Temple's bound with a proved gap for a C₈H₈ hydrocarbon with one square in the Hubbard model

The molecule is C₈H₈, with the SMILES C=CC(=C)C1=CC=C1. Its eight carbons, numbered in that order, have one π orbital each, and the eight bonds are 1–2–3–4, 5–6–7–8, 3–5 and 5–8. The Hamiltonian is H = −t Σ hᵢⱼ + U Σ nᵢ↑nᵢ↓, where hᵢⱼ = Σσ (c†ᵢσ cⱼσ + h.c.) hops along a bond. Here t = 1 and U = 1, so energies are in units of t.

With eight π electrons and total spin 0, this finite lattice model has 1,764 multiplets, with energies E₀ ≤ E₁ ≤ …. We bound E₀ from both sides, using only products of the Hamiltonian with vectors.

Bounds are rounded outwards: lower ones (including Temple's ρ) down, and upper ones (the mean energies) up. Differences and percentages come from the printed numbers.

Temple's inequality says that a state with mean energy m and variance σ² gives E₀ ≥ m − σ²/(ρ − m), provided that m < ρ ≤ E₁. It follows from ⟨(H − E₀)(H − ρ)⟩ ≥ 0. A Ritz value for E₁ is an upper bound, so it can't serve as ρ. But the repulsion is positive, so no level Eⱼ falls as U grows, and at U = 0 all are known. The Hückel levels are ±2.2552, ±1.5582, ±0.6970 and 0 (twice). Listing their occupations from the lowest up, the free singlets begin:

level | occupations | energy
E₀–E₂ | 22211, 2222, 22202 | −9.0208
E₃–E₆ | 222101, 222011, 22112, … | −8.3238
E₇–E₁₂ | 222002, 221111, 221201, … | −7.6268
E₁₃–E₁₆ | 2221001, 2220101, 21212, … | −7.4626
E₁₇–E₂₀ | 221102, 221012, 220121, … | −6.9298
E₂₁–E₃₄ | 22210001, 22201001, 2220011, … | −6.7656
E₃₅–E₃₇ | 220112, 220202, 220022 | −6.2328

The free E₁ gives ρ = −9.021, but at U = 1 the best trial state has m = −7.410001, which is above it. So start from E₃₅ ≥ −6.233 and raise U in steps, with the start and the steps planned from the numerical low spectrum up to the final U. Eⱼ ≥ x means that at most j levels lie below x, so finding i of them in a window under x leaves at most j − i below the window, there and at all larger U. Residuals verify each value to 10⁻⁴ (0.05 s in all, without the planning).

U | known | eigenvalues found below that | conclusion
0.2 | E₃₅ ≥ −6.233 | −6.2433, −6.2663, −6.2866, −6.3078, −6.3139, −6.3244, −6.3337, −6.3418, −6.3433, −6.3701, −6.3762, −6.3774, −6.4036, −6.4338, −6.4962, −6.5012, −6.5314, −6.5757 | E₁₇ ≥ −6.576
0.4 | E₁₇ ≥ −6.576 | −6.6039, −6.6156, −6.6331, −6.6396, −6.6741, −6.7013, −6.7575, −6.7691, −6.8382, −6.9457 | E₇ ≥ −6.946
0.65 | E₇ ≥ −6.946 | −6.9587, −6.9700, −7.0584, −7.2126 | E₃ ≥ −7.213
0.85 | E₃ ≥ −7.213 | −7.2438, −7.2828 | E₁ ≥ −7.283

So ρ = −7.283 is valid at U = 1, whereas such a chain from E₁₇ or E₂₁ is estimated to end near −7.67 or −7.57. The trial states are Lanczos vectors grown from the best combination of the three lowest free singlets, which has Σ⟨nᵢ↑nᵢ↓⟩ = 1.792, and so m ≈ −9.0208 + 1×1.792. The tridiagonal matrix begins with −7.23, −2.44, −0.59, 0.25, 2.18 on its diagonal and 0.88, 1.89, 3.20, 3.83 beside it. Lehmann's bound is Temple's for the vector of the same Krylov space that makes it highest. Widths are shares of the 0.181 that m gains in all.

Lanczos steps | m ≥ E₀ | σ² | ρ − m | Temple | width | Lehmann | width
0 | −7.229 | 0.769 | −0.054 | no bound | – | no bound | –
1 | −7.3847 | 0.109 | 0.1017 | −8.46 | 594% | −8.35 | 533%
2 | −7.4025 | 0.0295 | 0.1195 | −7.65 | 137% | −7.60 | 109%
3 | −7.407 | 0.0120 | 0.124 | −7.504 | 54% | −7.470 | 35%
4 | −7.409 | 0.00372 | 0.126 | −7.439 | 17% | −7.429 | 11%
6 | −7.4098 | 0.000755 | 0.1268 | −7.4158 | 3.3% | −7.4131 | 1.8%
8 | −7.40998 | 0.000097 | 0.12698 | −7.41075 | 0.43% | −7.41046 | 0.27%
10 | −7.410001 | 0.000014 | 0.127001 | −7.41012 | 0.066% | −7.410071 | 0.039%

Taking E₀ ≈ −7.410001, after two steps the upper bound is off by 0.0075 and Temple's by 0.24. The inequality allows the admixed states to sit at ρ, 0.127 above E₀, while their typical excitation energy σ²/(m − E₀) is 0.0295/0.0075 ≈ 3.9. The numerical E₁ ≈ −7.006 in place of ρ would narrow Temple's last bracket by a factor of 3.18. Temple's last bound is −7.41012, and Lehmann's best gives −7.410071 ≤ E₀ ≤ −7.410001. This singlet is nondegenerate, with the next at least 0.127001 higher.